12 repelling beads joined by 30 springs into an icosahedron

Classical beads a to l move in three dimensions. Each of the springs ab, af, ah, ai, aj, bc, bf, bg, bj, cd, cg, cj, ck, de, dg, dk, dl, ef, eg, eh, el, fg, fh, hi, hl, ij, ik, il, jk, kl has the energy r²/2, and each of the 66 pairs of beads adds 1/r, r being their distance. Springs can cross. Enclose the lowest energy E₀.

Bounds are rounded outwards (lower ones down, upper ones up), the best c down, and energies in other dimensions up. Gaps come from the printed bounds.

For any w > 0, 1/r ≥ m(w) − wr²/2 with m = (3/2)w^(1/3), and equality at w = 1/r³. Giving each pair a weight w leaves Σ m(w) plus a quadratic form in the positions, with the matrix Ω = L − L(w), where L is the springs' graph Laplacian and L(w) that of the weights. So Ω ⪰ 0 proves E₀ ≥ Σ m(w).

Equal weights. The degrees are 5, 5, 5, 5, 5, 5, 5, 5, 5, 5, 5, 5, and det(λ − L) = λ(λ − 6)⁵(λ² − 10λ + 20)³. Its lowest nonzero root, 2.7639, must cover the eigenvalue 12w of L(w), so w = 0.2303 (rounded down) and E₀ ≥ 60.68.

Paths. There are 30, 30, 6 pairs at graph distances D = 1, 2, 3. Try w = c/D³. By Cauchy–Schwarz a pair's r² is at most D times the sum of r² along a shortest path, so it loads each spring there by c/D², shared equally among such paths. The loads, divided by c, are
ab af ah ai aj bc bf bg bj cd cg cj ck de dg dk dl ef eg eh el fg fh hi hl ij ik il jk kl: 1 + 2/4 + (3/5)/9 = 1.5667
Loads up to 1 keep Ω ⪰ 0, so c ≈ 0.6383. The unrounded c gives m ≈ 1.2915, 0.6458, 0.4305 and E₀ ≥ 60.70. Testing Ω directly allows c = 0.7385, for 63.72.

Free weights. E is convex in the Gram matrix of the beads, so its minimum in 11 dimensions is easy to find, and its unrounded distances give the best w, here rounded down.
pairs | D | r | w | m
ab af ah ai aj bc bf bg bj cd cg cj ck de dg dk dl ef eg eh el fg fh hi hl ij ik il jk kl | 1 | 1.199 | 0.58 | 1.2509
ac ae ag ak al bd be bh bi bk ce cf ci cl df dh di dj ei ek fi fj fl gh gj gk gl hj hk jl | 2 | 1.940 | 0.136 | 0.7714
ad bl ch ej fk gi | 3 | 2.280 | 0.0843 | 0.6577
Ω has the diagonal 1.336, 1.336, 1.336, 1.336, 1.336, 1.336, 1.336, 1.336, 1.336, 1.336, 1.336, 1.336, and exact elimination finds only the positive pivots 1.34, 1.20, 1.20, 1.19, 1.14, 0.861, 0.169, 0.307, 0.1, 0.03, 0.03. So E₀ ≥ 64.615. Weights of 14 digits (0.02 s) give 64.679449, and with the best of 150 descents in 3D,
64.679449 ≤ E₀ ≤ 64.679450.

Relative to the upper bound, the gap is 6.2% with equal weights, 6.2% with paths, 1.5% with the best c and under 0.0001% with free weights. The relaxed optimum spans 3 dimensions (numerically), with Σx² = 5.20, 5.20, 5.20 along its principal axes. The best energies found in 1D (94.1610) and in 2D (70.6414) obey the same bound.